Closed-form bounds for a 2×4 ladder in the Hubbard model

The eight sites have one orbital each, and the 10 bonds are 1–2–3–4, 5–6–7–8, 1–5, 2–6, 3–7 and 4–8. The Hamiltonian is H = −t Σ hᵢⱼ + U Σ nᵢ↑nᵢ↓, where hᵢⱼ = Σσ (c†ᵢσ cⱼσ + h.c.) hops along a bond. Here t = 1 and U = 8, so energies are in units of t.

We bracket E₀, the lowest energy of this finite lattice model with eight electrons, from the bond graph and its spectrum. Working figures are rounded, while bounds come from interval arithmetic.

Bounds are rounded outwards (lower ones down, upper ones up), and working figures to the nearest. Gaps and percentages come from the printed bounds, and a percentage after “at least” is rounded down.

The graph is bipartite, with the four sites 1, 3, 6 and 8 on one sublattice and four on the other, so by Lieb's theorem the ground state has spin 0. Its adjacency matrix A has no zero eigenvalues, and the eigenvalues are ±x, where y = x² solves y⁴ − 10y³ + 23y² − 10y + 1 = 0. So x = 2.6180, 1.6180, 0.6180 and 0.3820. Dropping the repulsion gives E₀ ≥ −2Σx ≥ −10.473.

At half filling the repulsion equals 4Σ(nᵢ − 1)². Give each site all of its repulsion and half of each hop. Its d neighbours act as one orbital with hopping √d/2, so that star's lowest energy is 2 − √(4 + d). With four of degree 2 and four of degree 3, E₀ ≥ −4×0.4495 − 4×0.6458 = −4.3812.

Langer and Mattis's bound splits H − 16 by spin, into two copies of Tσ + 2Σsᵢ(nᵢσ − ½), where Tσ is one spin's hopping and sᵢ = 2nᵢ,−σ − 1 = ±1 is conserved. With s the diagonal matrix of those signs, each is at least −½tr√(A² + 4 − 2(As + sA)). Changing sign on one sublattice reverses only the last term, so by concavity it can be dropped:
E₀ ≥ 16 − tr√(A² + 4) ≈ 16 − 2(3.2945 + 2.5725 + 2.0933 + 2.0362) = −3.9930, and the certified bound is E₀ ≥ −3.994.

Counting closed walks avoids the eigenvalues. From tr A² = 20, Jensen's inequality gives E₀ ≥ 16 − 8√(5/2 + 4) ≥ −4.397. The graph has 10 bonds, 16 two-bond paths, 26 three-bond paths, four three-armed stars, three 4-cycles, eight tailed 4-cycles and two 6-cycles, so tr A⁴ = 2×10 + 4×16 + 8×3 = 108 and tr A⁶ = 2×10 + 12×16 + 6×26 + 12×4 + 48×3 + 12×8 + 12×2 = 680. The Gauss rule with these moments of y = x² has nodes at the roots of 29y² − 205y + 121, 0.650 and 6.419, with weights 5.435 and 2.565. It can only overestimate √(y + 4), whose fourth derivative is negative, so E₀ ≥ −4.000, which recovers 99% of the 0.403 that Jensen lost.

For upper bounds, let the two spins fill the negative levels of −A with opposite staggered potentials ±Δ. At Δ = 3.7, with ω = √(x² + Δ²), each eigenvalue ±x contributes −x²/ω to the hopping energy and Δ/ω to the total staggered moment.

x | eigenvalues | ω | x²/ω | Δ/ω
2.6180 | 2 | 4.5325 | 1.5122 | 0.8163
1.6180 | 2 | 4.0383 | 0.6483 | 0.9162
0.6180 | 2 | 3.7513 | 0.1018 | 0.9863
0.3820 | 2 | 3.7197 | 0.0392 | 0.9947

The hopping energy is −4.6030, and the moment per site is m = 0.92838. Each site's double occupancy is (1 − mᵢ²)/4, and uneven moments only lower the total, so this spin-density wave's repulsion is at most 16(1 − m²) ≈ 2.2098, and E₀ ≤ −2.393.

A product of singlets puts the two-electron ground state on 1–5, 2–6, 3–7 and 4–8 (4 − √20 = −0.4721 each). The other six bonds average to zero, so E₀ ≤ −1.888.

With the spin-density wave, −3.994 ≤ E₀ ≤ −2.393, a gap of 67% of that state's binding energy from separate sites. A Lanczos vector over 4900 determinants reaches −3.025, so at least 39% of that gap is on the upper side. The ground state is also a trial state at any other U′, with energy E₀ + (U′ − 8)D, where D = Σ⟨nᵢ↑nᵢ↓⟩. Langer and Mattis's bound is −6.252 at U′ = 3.5 and −1.948 at U′ = 19.5, so (−1.948 + 3.025)/11.5 ≤ D ≤ (−3.025 + 6.252)/4.5. The mean double occupancy D/8 therefore lies between 0.011 and 0.090.